Density-matrix bounds for 1,4-diazabutadiene (HNCHCHNH) as it twists about C1–N1, (6e, 6o)

The model geometry is planar C2h, with these bond lengths in Å: C1–N1, C2–N2 1.26; C1–C2 1.48; N1–H1, N2–H4 1.02; C1–H2, C2–H3 1.09. Angles: N1–C1–C2 127°, H2–C1–C2 116°, H1–N1–C1 115°. Dihedrals: N1–C1–C2–N2 180°, H1–N1–C1–C2 0°. From there the two halves turn rigidly about C1–N1, until the dihedral H1–N1–C1–C2 is θ = 0°, 30°, 60°, 90°, 120°, 150° and 180°. At each point H is the Coulomb Hamiltonian of 6 electrons in the 6 natural orbitals of a singlet CASSCF/6-31G solution, with 12 inner orbitals kept full. This finite model is defined by its integrals in double precision, and its lower bounds say nothing about the continuum.

Orbitals at 0° (main atomic weights):
1: σ(C1–N1); N1 2p 54%, C1 2p 31%
2: π(C1–N1, C1–C2); C1 2p 38%, N1 2p 32%
3: π(C2–N2); N2 2p 44%, C2 2p 27%
4: π*(C–N); N2 2p 36%, C2 2p 29%, N1 2p 22%
5: π*(C–N, C–C); C1 2p 40%, C2 2p 24%, N1 2p 24%
6: σ*(C1–N1); C1 2p 29%, N1 2p 28%, C1 2s 23%

E(θ) is H's lowest singlet eigenvalue, in millihartree (mEh) from −186.817 hartree. The correlation energy will mean its depth below the restricted Hartree–Fock solution of H that is reached from Φ, the closed-shell determinant of these orbitals with most weight in that state. How do the lower bounds hold up along this path, and do MP2 or coupled cluster fall below them?

Energy bounds are rounded outwards (lower ones down, upper ones up), and MP2, CCSD and CCSD(T) energies towards E. The bounds' gaps, and the percentages that follow, come from the printed numbers.

⟨H⟩ is linear in the one- and two-electron density matrices (the moments), so its minimum under conditions that every state obeys is a lower bound, here certified in interval arithmetic. The minimizing moments are called the optimum. With annihilators a, occupations n = a†a and their total N, ⟨B†B⟩ ≥ 0 for any linear combination B of monomials aa (D), a†a† (Q) or a†a (G). For aaa (T1) or a†aa (T2), the three-electron terms cancel in ⟨B†B + BB†⟩ ≥ 0. The moments are spin-invariant, and obey the sum rules ⟨X(N − 6)⟩ = ⟨XS_z⟩ = 0 for X = 1 or a†a.

Full CI gives the trial state Ψ, which is numerically exact, so the gaps below are the lower bounds' own slack.
θ | natural occupations | weight of Φ | correlation energy | E ≤
0° | 1.98 1.93 1.89 0.12 0.06 0.02 | 0.90 | 104 | −104.344
30° | 1.98 1.93 1.89 0.12 0.06 0.02 | 0.90 | 105 | −90.328
60° | 1.98 1.92 1.88 0.13 0.07 0.02 | 0.89 | 107 | −53.306
90° | 1.98 1.92 1.88 0.13 0.07 0.02 | 0.90 | 104 | −20.239
120° | 1.98 1.92 1.88 0.13 0.07 0.02 | 0.89 | 107 | −52.994
150° | 1.98 1.93 1.89 0.12 0.06 0.02 | 0.90 | 105 | −89.234
180° | 1.98 1.93 1.89 0.12 0.06 0.02 | 0.90 | 104 | −102.747

Lower bounds, with each gap as a share of the correlation energy:
θ | DQ | DQG | DQG+T1 | DQG+T1+T2
0° | −273.1 (162%) | −107.69 (3.2%) | −105.229 (0.85%) | −104.441 (0.093%)
30° | −258.1 (160%) | −93.82 (3.3%) | −91.214 (0.84%) | −90.424 (0.091%)
60° | −217.4 (153%) | −57.18 (3.6%) | −54.191 (0.83%) | −53.400 (0.088%)
90° | −174.8 (149%) | −24.09 (3.7%) | −21.072 (0.80%) | −20.315 (0.073%)
120° | −215.5 (152%) | −56.90 (3.7%) | −53.910 (0.86%) | −53.085 (0.085%)
150° | −254.2 (157%) | −92.70 (3.3%) | −90.130 (0.85%) | −89.326 (0.088%)
180° | −268.2 (159%) | −106.03 (3.2%) | −103.633 (0.85%) | −102.839 (0.088%)
mean seconds | 0.2 | 0.3 | 0.4 | 2.5

Next is the DQG optimum, uncertified. An eigenvalue is the least value of a condition's mean square over B with coefficients of norm 1 (– if above −10⁻⁵).
θ | DQG gap | largest difference from Ψ's occupations | T1 eigenvalue | T2 eigenvalue | gap closed by T1
0° | 3.346 | 0.0079 | −0.0041 | −0.0064 | 74%
30° | 3.492 | 0.0090 | −0.0044 | −0.0066 | 75%
60° | 3.874 | 0.012 | −0.0051 | −0.0073 | 77%
90° | 3.851 | 0.011 | −0.0051 | −0.0074 | 78%
120° | 3.906 | 0.011 | −0.0047 | −0.0070 | 77%
150° | 3.466 | 0.0088 | −0.0040 | −0.0063 | 74%
180° | 3.283 | 0.0077 | −0.0038 | −0.0061 | 73%

At 0°, Ψ has the leading weights |222000⟩ 0.904, |220200⟩ 0.031, |211110⟩ 0.026 (digits are occupations of that point's natural orbitals, in order). The DQG optimum violates T2, for example on orbitals 2 [π(C1–N1, C1–C2)], 3 [π(C2–N2)] and 5 [π*(C–N, C–C)]. Take B₁ = a†₂↓a₅↑a₃↑, B₂ = a†₃↓a₅↑a₂↑ and B₃ = a†₃↓a₅↑a₃↑ (braces are anticommutators).
rounded mean of | Ψ | DQG
{B₁†, B₁} = (1−n₂↓)n₃↑n₅↑ + n₂↓(1−n₃↑)(1−n₅↑) = n₂↓ − n₂↓n₃↑ − n₂↓n₅↑ + n₃↑n₅↑ | 0.0410 | 0.0484
{B₂†, B₂} = n₂↑(1−n₃↓)n₅↑ + (1−n₂↑)n₃↓(1−n₅↑) | 0.0142 | 0.0112
{B₃†, B₃} = n₃↑(1−n₃↓)n₅↑ + (1−n₃↑)n₃↓(1−n₅↑) | 0.0122 | 0.0075
{B₁†, B₂} = −[n₅↑ + (1−n₅↑)]a†₃↑a†₃↓a₂↓a₂↑ = −a†₃↑a†₃↓a₂↓a₂↑ | −0.0169 | −0.0218
{B₁†, B₃} = −[n₃↑n₅↑ − (1−n₃↑)(1−n₅↑)]a†₃↓a₂↓ = (1 − n₃↑ − n₅↑)a†₃↓a₂↓ | −0.0103 | −0.0065
{B₂†, B₃} = [(1−n₃↓)n₅↑ − n₃↓(1−n₅↑)]a†₂↑a₃↑ = −(n₃↓ − n₅↑)a†₂↑a₃↑ | −0.0030 | −0.0032
For B = B₁ + 2B₂ + B₃, the last column gives ⟨B†B + BB†⟩ = 0.0484 + 4×0.0112 + 0.0075 − 4×0.0218 − 2×0.0065 − 4×0.0032 = −0.0123, against 0.0098 in Ψ. Alone, this 3×3 block gives E ≥ −107.64, closing 1.5% of the gap.

That optimum also violates T1, for example on orbitals 2 [π(C1–N1, C1–C2)], 3 [π(C2–N2)], 4 [π*(C–N)] and 5 [π*(C–N, C–C)]. Take B₁ = a₅↑a₃↓a₃↑, B₂ = a₄↑a₂↓a₂↑ and B₃ = a₄↑a₃↓a₃↑, with {B₁†, B₂} = 0.
rounded mean of | Ψ | DQG
{B₁†, B₁} = n₃↑n₃↓n₅↑ + (1−n₃↑)(1−n₃↓)(1−n₅↑) = 1 − n₃↑ − n₃↓ − n₅↑ + n₃↑n₃↓ + n₃↑n₅↑ + n₃↓n₅↑ | 0.0422 | 0.0494
{B₂†, B₂} = n₂↑n₂↓n₄↑ + (1−n₂↑)(1−n₂↓)(1−n₄↑) | 0.0408 | 0.0476
{B₃†, B₃} = n₃↑n₃↓n₄↑ + (1−n₃↑)(1−n₃↓)(1−n₄↑) | 0.0139 | 0.0119
{B₁†, B₃} = [n₃↑n₃↓ − (1−n₃↑)(1−n₃↓)]a†₅↑a₄↑ = −(1 − n₃↑ − n₃↓)a†₅↑a₄↑ | −0.0149 | −0.0134
{B₂†, B₃} = [n₄↑ + (1−n₄↑)]a†₂↑a†₂↓a₃↓a₃↑ = a†₂↑a†₂↓a₃↓a₃↑ | 0.0169 | 0.0218
For B = B₁ − 2B₂ + 4B₃, the last column gives ⟨B†B + BB†⟩ = 0.0494 + 4×0.0476 + 16×0.0119 − 8×0.0134 − 16×0.0218 = −0.0258, against 0.0382 in Ψ. Alone, this 3×3 block gives E ≥ −107.67, closing 0.6% of the gap.

At 90°, Ψ has the leading weights |222000⟩ 0.896, |211110⟩ 0.038, |220200⟩ 0.031. The DQG optimum violates T2, for example on orbitals 2 [π(C–N, C–C)], 3 [π(C–N)] and 5 [π*(C–N, C–C)]. Take B₁ = a†₂↓a₅↑a₃↑ and B₂ = a†₃↓a₅↑a₂↑.
rounded mean of | Ψ | DQG
{B₁†, B₁} = (1−n₂↓)n₃↑n₅↑ + n₂↓(1−n₃↑)(1−n₅↑) = n₂↓ − n₂↓n₃↑ − n₂↓n₅↑ + n₃↑n₅↑ | 0.0384 | 0.0479
{B₂†, B₂} = n₂↑(1−n₃↓)n₅↑ + (1−n₂↑)n₃↓(1−n₅↑) | 0.0165 | 0.0120
{B₁†, B₂} = −[n₅↑ + (1−n₅↑)]a†₃↑a†₃↓a₂↓a₂↑ = −a†₃↑a†₃↓a₂↓a₂↑ | −0.0230 | −0.0266
In the last column the cross term's size exceeds the Cauchy–Schwarz limit √(0.0479×0.0120) = 0.0240. For B = B₁ + 2B₂, ⟨B†B + BB†⟩ = 0.0479 + 4×0.0120 − 4×0.0266 = −0.0105, against 0.0124 in Ψ. Alone, this 2×2 block, the better of two tried, gives E ≥ −24.04, closing 1.3% of the gap.

At 120°, where the DQG gap is largest in mEh, Ψ has the leading weights |222000⟩ 0.894, |211110⟩ 0.038, |220200⟩ 0.032. The DQG optimum violates T2, for example on orbitals 2 [π(C–N, C–C)], 3 [π(C–N)] and 5 [π*(C–N, C–C)]. Take B₁ = a†₂↓a₅↑a₃↑ and B₂ = a†₃↓a₅↑a₂↑.
rounded mean of | Ψ | DQG
{B₁†, B₁} = (1−n₂↓)n₃↑n₅↑ + n₂↓(1−n₃↑)(1−n₅↑) = n₂↓ − n₂↓n₃↑ − n₂↓n₅↑ + n₃↑n₅↑ | 0.0395 | 0.0501
{B₂†, B₂} = n₂↑(1−n₃↓)n₅↑ + (1−n₂↑)n₃↓(1−n₅↑) | 0.0159 | 0.0120
{B₁†, B₂} = −[n₅↑ + (1−n₅↑)]a†₃↑a†₃↓a₂↓a₂↑ = −a†₃↑a†₃↓a₂↓a₂↑ | −0.0227 | −0.0270
In the last column the cross term's size exceeds the Cauchy–Schwarz limit √(0.0501×0.0120) = 0.0245. For B = B₁ + 2B₂, ⟨B†B + BB†⟩ = 0.0501 + 4×0.0120 − 4×0.0270 = −0.0099, against 0.0123 in Ψ. Alone, this 2×2 block gives E ≥ −56.86, closing 1.0% of the gap.

That optimum also violates T1, for example on orbitals 1 [σ(C1–N1)], 3 [π(C–N)] and 6 [σ*(C1–N1)]. For B = a₆↑a₃↑a₁↑, {B†, B} = n₁↑n₃↑n₆↑ + (1−n₁↑)(1−n₃↑)(1−n₆↑) = 1 − n₁↑ − n₃↑ − n₆↑ + n₁↑n₃↑ + n₁↑n₆↑ + n₃↑n₆↑ has the mean 0.0003 in Ψ, but −0.0011 in that optimum. Alone, this inequality gives E ≥ −56.87, closing 0.8% of the gap.

MP2, CCSD (iterated from the CISD amplitudes) and CCSD(T) are floating-point values for the same H, on the restricted Hartree–Fock solution that Φ relaxes to.
θ | HOMO–LUMO gap (hartree) | MP2 | CCSD | CCSD(T)
0° | 0.56 | −73.3 | −103.81 | −104.06
30° | 0.56 | −58.7 | −89.77 | −90.03
60° | 0.53 | −19.9 | −52.62 | −52.99
90° | 0.53 | 12.8 | −19.30 | −19.94
120° | 0.53 | −19.7 | −52.32 | −52.69
150° | 0.56 | −57.7 | −88.69 | −88.94
180° | 0.57 | −71.9 | −102.23 | −102.46
All the values shown lie above the upper bounds, and so above E.

One point's lower bound and another's upper bound enclose E(90°) − E(0°), which the trial energies put at 84.105.
conditions | at least | at most | width over that
DQG | −24.09 − (−104.344) = 80.254 | −20.239 − (−107.69) = 87.451 | 8.6%
DQG+T1 | −21.072 − (−104.344) = 83.272 | −20.239 − (−105.229) = 84.99 | 2.0%
DQG+T1+T2 | −20.315 − (−104.344) = 84.029 | −20.239 − (−104.441) = 84.202 | 0.21%
DQG+T1 proves that 0° is the lowest of these points in this orbital space, whereas DQG cannot rule out 180°.